Ground state of 7 particles with the Yukawa repulsion exp(−r)/r on a cone

7 identical classical particles lie on the cone z = 4ρ, ρ ≤ 1 (ρ is the distance from the z axis). Each of the 21 pairs adds v = exp(−r)/r, with r the straight-line distance. Enclose the lowest energy E₀ over all configurations.

Bounds, including the cost of any other n, are rounded outwards (lower ones down, upper ones up). Gaps come from the printed bounds.

The tangent in r² at r = 3.25 gives v ≥ 0.037282 − 0.0024003r² (rounded outwards). All points lie in a ball of squared radius 289/64, so Σ_pairs r² ≤ 14161/64, and E₀ ≥ 0.25. A regular 7-gon at ρ = 1 has the distances 0.868, 1.564, 1.95. Unrounded, they give v = 0.484, 0.134, 0.0730, so E₀ ≤ 4.84.

The best of 600 numerical descents (point group Cs), with its particles grouped by place on the meridian, and with distances and energies from the unrounded positions:
particles | ρ | z | azimuths φ (°) | nearest r | Σv within
1 | 0 | 0 | – | 1.436 | 0
1 | 0.348 | 1.394 | 227 | 1.348 | 0
1 | 0.59 | 2.361 | 47 | 1.348 | 0
4 | 1 | 4 | 0 94 183 271 | 1.39 to 1.4 | 0.824194
Pairs between rows add 0.165533 (1 with 2), 0.036038 (1 with 3), 0.015711 (1 with 4), 0.192684 (2 with 3), 0.086356 (2 with 4), 0.284023 (3 with 4). The total, verified and rounded up, gives E₀ ≤ 1.60454.

Let K(x, x′) = Σ_m K_m(s, s′) cos m(φ − φ′), s being the place on the meridian. If each K_m is a positive semidefinite form in a few functions of s, then Σ_ij K, with i = j included, is a sum of squares. Subtracting it and sharing the one-body terms among the pairs gives E₀ ≥ 21 min [v − 2K(x, x′) + W(x) + W(x′)] with W = −K(x, x)/6. With functions adapted to the trial configuration above, a semidefinite program picks K at sampled positions, and the minimum is then bounded rigorously on small cells that cover all positions. Its dual, the relaxed optimum, is a pair distribution that no configuration need have. The table gives its (uncertified) particle count and mean z in zones cut midway between the rows above. Gaps are relative to 7a|v′(a)| = 3.00, with a = 1.39 the median nearest distance.
functions for m = 0, 1, … | relaxed optimum | lower bound | gap | seconds
3 1 | 1.29 at ≈0, 1.85 at 1.74, 0.01 at 2.45, 3.85 at 3.94 | 1.144 | 15% | 7.4
5 2 1 | 1.06 at ≈0, 1.02 at 1.46, 1.01 at 2.37, 3.91 at 3.99 | 1.5282 | 2.5% | 7.5
7 4 2 1 | 1 at ≈0, 1 at 1.34, 1.2 at 2.42, 3.8 at 4 | 1.5929 | 0.39% | 7.8
10 6 5 3 1 1 | 1 at ≈0, 1 at 1.35, 1.18 at 2.41, 3.82 at 4 | 1.59770 | 0.23% | 8.4
13 10 8 6 4 3 2 1 | 1 at ≈0, 1 at 1.35, 1.17 at 2.41, 3.83 at 4 | 1.59870 | 0.19% | 12

A harmonic costs nothing on a thin ring where its own sum vanishes. On the trial's largest row, the unrounded angles give Σ_ij cos m(φ − φ′) = 0.005, 0.004, 0.04, 15.83, 0.13, 0.03, 0.21 for m = 1 to 7. Of the best kernel's gap of 0.00584 (with shares from unrounded values), 67% is the trial's Σ_ij K, led by m = 0 (48%), m = 1 (10%), m = 3 (4%) and m = 5 (3%). Passing from sampled positions to whole cells loses 10%, and the rest is pairs above the minimum.

The number n of particles with z < 3.125 is 3 in the trial and 3.17 in the best kernel's relaxed optimum. Once n is fixed, pairs with two, one or no particles there can have separate minima. For n = 3 a new kernel gives 3 × 0.03459762 + 12 × 0.08134427 + 6 × 0.08730171 ≥ 1.60373. One more kernel is made for n = 0 to 2 together and one for n = 4 to 7 together (30 s in all), and each n takes the best bound from any kernel, the earlier ones included:
n | E, at least
0 | 2.31039
1 | 2.20447
2 | 1.81367
3 | 1.60373
4 | 1.67571
5 | 1.78914
6 to 7 | 1.85302
Every ground state thus has n = 3, and any other n costs at least 0.071 more. In all, 1.60373 ≤ E₀ ≤ 1.60454, a gap of 0.027% against the tangent's 45%.